Eight spin-polarized electrons on Haldane's sphere at 2l = 17 with gate-screened repulsion in graphene's n = 1 level

N = 8 spin-polarized electrons share the 18 orbitals of one Landau level on a sphere, a finite shell with l = 17/2. That is one flux quantum above the value 2l = (5/2) N − 4 of Jain's ν = 2/5 state. With n_m the number of pairs of angular momentum 2l − m (m odd), and Haldane's pseudopotentials V_m as coefficients,
H = 0.4568 n₁ + 0.2462 n₃ + 0.1763 n₅ + 0.1433 n₇ + 0.1243 n₉ + 0.1125 n₁₁ + 0.1052 n₁₃ + 0.101 n₁₅ + 0.0993 n₁₇.
These are the rounded values for 1/r − 1/√(r² + 100) (in units of e²/εℓ) in graphene's n = 1 level (equal parts of n = 0 and n = 1), with r the chord in magnetic lengths ℓ and radius √8. There is no neutralizing background. Bound the ground-state energy E.

Bounds are rounded outwards (lower ones down, upper ones up), and the certificate's constant down. Gaps come from the printed numbers.

The 9 numbers n_m ≥ 0 sum to 28. Spread evenly over the pair states they give 6.361, the mean energy of all 43,758 states. The occupations 001111000000111100 of the L_z orbitals give E ≤ 5.716. An unrestricted determinant (0.1 s) gives E ≤ 5.616. The best vector in 1,514 occupation states (70 ms) gives E ≤ 5.403. Gaps to the best upper bound are given as shares of the 0.958 gained below that mean.

Minimizing ⟨H⟩ over mean n_m, under conditions that every state obeys, bounds E from below. The rank-k density multipole has the square G_k = 8 + 2 Σ R_k(m) n_m ≥ 0, where the 6j symbol in R_k(m) = 18(−1)^m{17/2 17/2 17−m; 17/2 17/2 k} makes it a polynomial in x = (17 − m)(18 − m)/161.5 − 1: R₁ = x, R₂ = (969 x² + 6 x − 323)/640.
With G₁ alone, the minimum 4.583 has n₅ = 398/23 and n₇ = 246/23, where R₁ ≈ −0.034, −0.319 and G₁ = 0. Dually, with rounded multipliers, every V_m ≥ 0.1802 + 0.1159 R₁, and Σ R_k n_m ≥ −4, so E ≥ 28·0.1802 − 4·0.1159 ≥ 4.582.
With G₁ and G₂ alone, the minimum 5.045 has n₃ ≈ 8.13, n₅ ≈ 13.91 and n₁₇ ≈ 5.97, where R₂ ≈ −0.365, −0.503, 1.000 and G₁ = G₂ = 0. Dually, again with rounded multipliers, every V_m ≥ 0.2155 + 0.1820 R₁ + 0.0657 R₂, so E ≥ 28·0.2155 − 4·0.2477 ≥ 5.043.
With G₁, …, G₃ alone, the minimum 5.147 has n₃ ≈ 12.14, n₅ ≈ 5.96, n₁₁ ≈ 9.00 and n₁₃ ≈ 0.891, where R₃ ≈ −0.402, 0.036, 0.110, −0.358 and G₁ = G₂ = G₃ = 0.
With G₁, …, G₁₀ alone, the minimum 5.149 has n₃ ≈ 12.32, n₅ ≈ 5.35, n₉ ≈ 2.37, n₁₁ ≈ 5.62 and n₁₃ ≈ 2.34, where R₉ ≈ −0.352, 0.197, 0.300, −0.327, 0.175 and G₁ = G₂ = G₃ = G₉ = 0.
Each row gives the bound, and the multipole that its minimum violates most, both from unrounded n_m.
conditions | E ≥ | gap | worst multipole | time
G_k, k ≤ 1 | 4.583 | 86% | G₂ = −17 | <1 ms
G_k, k ≤ 2 | 5.045 | 37% | G₁₁ = −15 | <1 ms
G_k, k ≤ 3 | 5.147 | 27% | G₉ = −3.8 | <1 ms
G_k, k ≤ 4 | 5.147 | 27% | G₉ = −3.8 | <1 ms
G_k, k ≤ 5 | 5.147 | 27% | G₉ = −3.8 | <1 ms
G_k, k ≤ 6 | 5.147 | 27% | G₉ = −3.8 | <1 ms
G_k, k ≤ 8 | 5.147 | 27% | G₉ = −3.8 | 1 ms
G_k, k ≤ 10 | 5.149 | 27% | all ≥ 0 | 2 ms
Onsager's choice, subtracting the potential's own multipole expansion, gives 5.027 (gap 39%).

A rounded certificate for the full linear program subtracts
0.103 G₁ + 0.049 G₂ + 0.013 G₃ + 0.001 G₉
from H, leaving the constant −1.32800 and pair energies ≥ 0.23101. So E ≥ 28·0.23101 − 1.32800 ≥ 5.140. The best trial state's excess of 0.263 over that sits, by unrounded values, in n₁ (47%), G₂ (21%), G₃ (15%), G₁ (10%) and n₇ (3%), with the other 4% in smaller terms. The unrounded certificate, which isn't printed, proves the stronger 5.149.

For cubic O, O†O + OO† has no three-body part, so it constrains the n_m too. Its positivity for O = a†a†a† (T1: 21 blocks up to 3×3, 40 ms) gives 5.217 (gap 19%). Adding O = a†a†a (T2: 25 blocks up to 9×9, 90 ms) gives 5.316 (gap 9.1%). In all, 5.316 ≤ E ≤ 5.403, with the lower bound from the run with T2, whose own certificate isn't printed.

The mean n_m at each optimum, and the structure factor from all the unrounded n_m (uncertified):
m | x | spread evenly | linear program | + T1, T2 | best trial
1 | 0.68 | 6.04 | 0 | 1.31 | 1.78
3 | 0.30 | 5.31 | 12.32 | 9.73 | 9.21
5 | −0.03 | 4.58 | 5.35 | 5.12 | 4.76
7 | −0.32 | 3.84 | 0 | 2.49 | 2.93
9 | −0.55 | 3.11 | 2.37 | 3.01 | 3.28
11 | −0.74 | 2.38 | 5.62 | 3.29 | 3.14
13 | −0.88 | 1.65 | 2.34 | 2.17 | 1.98
15 | −0.96 | 0.92 | 0 | 0.79 | 0.80
17 | −1.00 | 0.18 | 0 | 0.09 | 0.12
G_k/8 for k = 1, …, 12, linear program: 0, 0, 0, 0.89, 2.79, 1.00, 0.66, 0.60, 0, 0.12, 0.17, 0.41.
+ T1, T2: 0.00, 0.09, 0.28, 1.06, 1.81, 1.08, 0.74, 0.48, 0.31, 0.27, 0.35, 0.51.
Best trial: 0.03, 0.14, 0.38, 0.97, 1.64, 1.10, 0.72, 0.47, 0.33, 0.33, 0.41, 0.55.

Adding ⟨H⟩ ≤ 5.403 and extremizing each quantity proves that every ground state has 1.20 ≤ ⟨n₁⟩ ≤ 2.27, 7.08 ≤ ⟨n₃⟩ ≤ 10.65, 5.14 ≤ ⟨G₅⟩ ≤ 17.34 and G₁ ≤ 0.697. As L(L + 1) = 80.75 G₁, its angular momentum is L ≤ 7, out of a possible 40.